Casimir inequalities for the spin-(½, 3/2, ½) Heisenberg three-leg ladder

Each cell n ∈ ℤ has spins aₙ, bₙ and cₙ of lengths ½, 3/2 and ½ (ħ = 1), and

H = Σₙ [2 (aₙ·aₙ₊₁ + bₙ·bₙ₊₁ + cₙ·cₙ₊₁) + aₙ·bₙ + bₙ·cₙ].

Bound the ground-state energy per cell, e, in exact rationals by adding angular momenta.

Bounds and percentage ranges are rounded outwards (lower ends down, upper ends up). The gap and percentages come from the printed bounds.

Averaged over n, let x = ⟨aₙ·aₙ₊₁ + cₙ·cₙ₊₁⟩/2, y = ⟨bₙ·bₙ₊₁⟩ and z = ⟨aₙ·bₙ + bₙ·cₙ⟩/2, so that e = 4x + 2y + 2z. A block here is two groups of spins, with one coupling inside each and one between them. The pairs in a group of total length A add up to [A(A + 1) − Σs(s + 1)]/2, and groups of lengths A ≥ B have a scalar product in [−B(A + 1), AB]. A block's lowest level, averaged over its images under the lattice's symmetries, is a linear inequality on the means, and a linear program combines these.

Single bonds give x ≥ −3/4, y ≥ −15/4 and z ≥ −5/4, so e ≥ −3 − 15/2 − 5/2 = −13.

Blocks of three spins:
- a₂·(a₁ + a₃) ≥ −½×(1 + 1), so x ≥ −1/2 (the last optimum had −3/4).
- a₁·(b₁ + a₂) ≥ −½×(2 + 1), so x + z ≥ −3/2 (was −2).
- b₂·(b₁ + b₃) ≥ −3/2×(3 + 1), so y ≥ −3 (was −15/4).
Then e = 2x + 2(x + z) + 2y ≥ −1 − 3 − 6 = −10. An optimal point is x = −1/2, y = −3, z = −1.

Blocks of four spins:
- a₂·(a₁ + b₂ + a₃) ≥ −½×(5/2 + 1), so 2x + z ≥ −7/4 (was −2).
- b₂·(b₁ + a₂ + b₃) ≥ −3/2×(7/2 + 1), so 2y + z ≥ −27/4 (was −7).
Then e = 2x + (2x + z) + (2y + z) ≥ −1 − 7/4 − 27/4 = −19/2 = −9.5. An optimal point is x = −1/2, y = −3, z = −3/4. Such blocks of five or six gain nothing in x, y and z alone.

All two-group blocks of up to six among seven consecutive spins (ordered a₁, b₁, c₁, a₂, …), with 10 unknowns, stay at −19/2.

From above, take products of blocks in which two groups at full length are coupled to their least total spin. The projection theorem gives the moments, and a bond between blocks has their product. Periods of 1, 2 and 3 cells were searched.
- Single spins, repeated every two cells: point a₁, c₁, b₂ up and b₁, a₂, c₂ down. Then x = −1/4, y = −9/4 and z = −3/4, so e ≤ −7.
- Pairs: nothing lower was found.
- Up to five spins: nothing lower was found.

Numerically, locally translation-invariant density matrices on 9 spins certify e ≥ −8.948 (2 s for the best cluster tried), and a matrix-product state of bond dimension 32 certifies e ≤ −8.537 (1 s). The gap between the rational bounds −19/2 and −7 is 2.50, about 29% of |e| ≈ 8.537. By the numerical bounds, the rational lower bound's own error is 22 to 39% of that gap.

The matrix-product state has x = −0.385, y = −2.716 and z = −0.782 (uncertified). Its excess over −19/2, which includes its own error, is the sum of each inequality's slack times its multiplier:

inequality | slack | multiplier | product
x ≥ −1/2 | 0.115 | 2 | 0.230
2x + z ≥ −7/4 | 0.198 | 1 | 0.198
2y + z ≥ −27/4 | 0.536 | 1 | 0.536

These products, from the rounded means, add up to 0.964.

With coupling J on the z bonds, e = 4x + 2y + 2Jz. Other blocks then matter too:
- b₂·(b₁ + a₂ + c₂ + b₃) ≥ −3/2×(4 + 1), so y + z ≥ −15/4.

J | optimal x, y, z | e ≥
0 to 2 | −1/2, −3, −3/4 | −8 − (3/2)J
2 to 8 | −1/4, −5/2, −5/4 | −6 − (5/2)J